Closed-walk bounds for the Γ-matrix Kitaev model on the stacked square-octagon lattice, K = (3, 3, 2)

Spins 3/2, each with five anticommuting Hermitian matrices Γ that square to 1, sit on the infinite stacked square-octagon lattice (identical layers directly above each other). Its 3D cell has four sites (A1 to A4), and A4(0,−1,0) is A4 shifted by (0,−1,0) cells. Each cell's ten bonds form three symmetry classes:
class 1, K₁ = 3: A1–A2, A1–A3, A2–A4, A3–A4 (in a layer, making squares)
class 2, K₂ = 3: A1–A4(0,−1,0), A2–A3(1,0,0) (in a layer, making dimers)
class 3, K₃ = 2: A1–A1(0,0,1), A2–A2(0,0,1), A3–A3(0,0,1), A4–A4(0,0,1) (between layers, making chains)
A site uses a different Γ for each of its bonds in H = Σ K ΓᵢΓⱼ. Bound the ground-state energy per site, e, without assuming a flux sector.

Bounds are rounded outwards (lower ones down, upper ones up), and any percentage after “over” down. Gaps come from the printed bounds.

Kitaev's mapping turns H into free Majorana fermions with conserved bond signs uᵢⱼ = −uⱼᵢ = ±1. For the best signs, e = −⟨|ε|⟩/2, averaged over the eigenvalues ε of Mᵢⱼ = iKuᵢⱼ. Row sums show |ε| ≤ 13. The moments μₙ = ⟨εⁿ⟩ count closed walks, and odd loops cancel against their reverses. Let w₁, w₂, w₃ be the mean product of iu around these loops, from −1 (π flux) to 1:
w₁: A1–A2–A2(0,0,1)–A1(0,0,1), four squares a cell
w₂: A1–A2–A4–A3, one square a cell
w₃: A1–A1(0,0,1)–A4(0,−1,1)–A4(0,−1,0), two squares a cell
With ΣK² = 35 at A1,
  μ₂ = 35
  μ₄ = 2175 + 288w₁ + 162w₂ + 144w₃
  μ₆ = 161255 + 49248w₁ + 25272w₂ + 24624w₃ + 25920v
where −1 ≤ v ≤ 1 averages the 30 further loops a cell that 6 steps can trace.

Cauchy–Schwarz gives e ≥ −√μ₂/2 ≥ −2.9581. An even polynomial that touches t = |ε| from above at 5 and 8 uses more:
  334400 + 26601t² − 218t⁴ + t⁶ − 175760t = (t − 5)²(t − 8)²(209 + 26t + t²) ≥ 0.
Averaging gives 175760⟨|ε|⟩ ≤ 952540 − 13536w₁ − 10044w₂ − 6768w₃ + 25920v, which is at most 1008808, at w₁ = −1, w₂ = −1, w₃ = −1 and v = 1. So e ≥ −126101/43940 > −2.8699.

For a trial sector, take u = 1 along each bond as listed, but −1 on A2–A4, A1–A1(0,0,1), A4–A4(0,0,1), A1(0,1,0)–A3(0,1,0), A2(0,1,0)–A2(0,1,1) and A3(0,1,0)–A3(0,1,1), repeated by (1,1,0), (1,−1,0) and (0,0,1). Then w₁ = −1, w₂ = −1 and w₃ = −1, and this sector has μ₄ = 1581 and μ₆ = 80255. Hölder's inequality gives e ≤ −√(μ₂³/μ₄)/2 ≤ −2.6037, and polynomials under |ε| of degree 8 and 32 give −2.7848 and −2.8275. An uncertified band sum is −2.8277.

Any even polynomial above |ε| on [0, 13] bounds e from below once every loop is given its worst flux. A linear program picks one of each degree, and Sturm's theorem checks it. The last two columns describe the uncertified optimum, and like the gap they use the loop relations.
degree | loop types | e ≥ | with loop relations | relative gap to −2.8275 | touches at t | w₁, w₂, w₃
2 | 0 | −2.9581 | −2.9581 | 4.6% | 5.9 | –
4 | 3 | −2.9147 | −2.9147 | 3.1% | 5.7, 13.0 | −1, −1, −1
6 | 9 | −2.8696 | −2.8391 | 0.41% | 4.1, 7.4 | −0.99, −0.99, −0.99
8 | 33 | −2.8696 | −2.8369 | 0.33% | 3.9, 7.3, 13.0 | −1, −1, −1
10 | 168 | −2.8696 | −2.8319 | 0.16% | 3.7, 6.9, 8.5 | −0.99, −0.99, −0.99
The 5538 loop relations at degree 10 are among the linear inequalities that follow when two loops' signs fix that of a third.

The best lower bound is the table's entry for degree 10 with loop relations, from a separate polynomial that isn't printed. So −2.8319 ≤ e ≤ −2.8275. At degree 10 with the loop relations, w₁ ≥ −0.94 would force e ≥ −2.8273, so over 97% of those squares have π flux; and w₂ ≥ −0.89 would force e ≥ −2.8269, so over 94% of those squares have π flux; and w₃ ≥ −0.9 would force e ≥ −2.8273, so over 95% of those squares have π flux.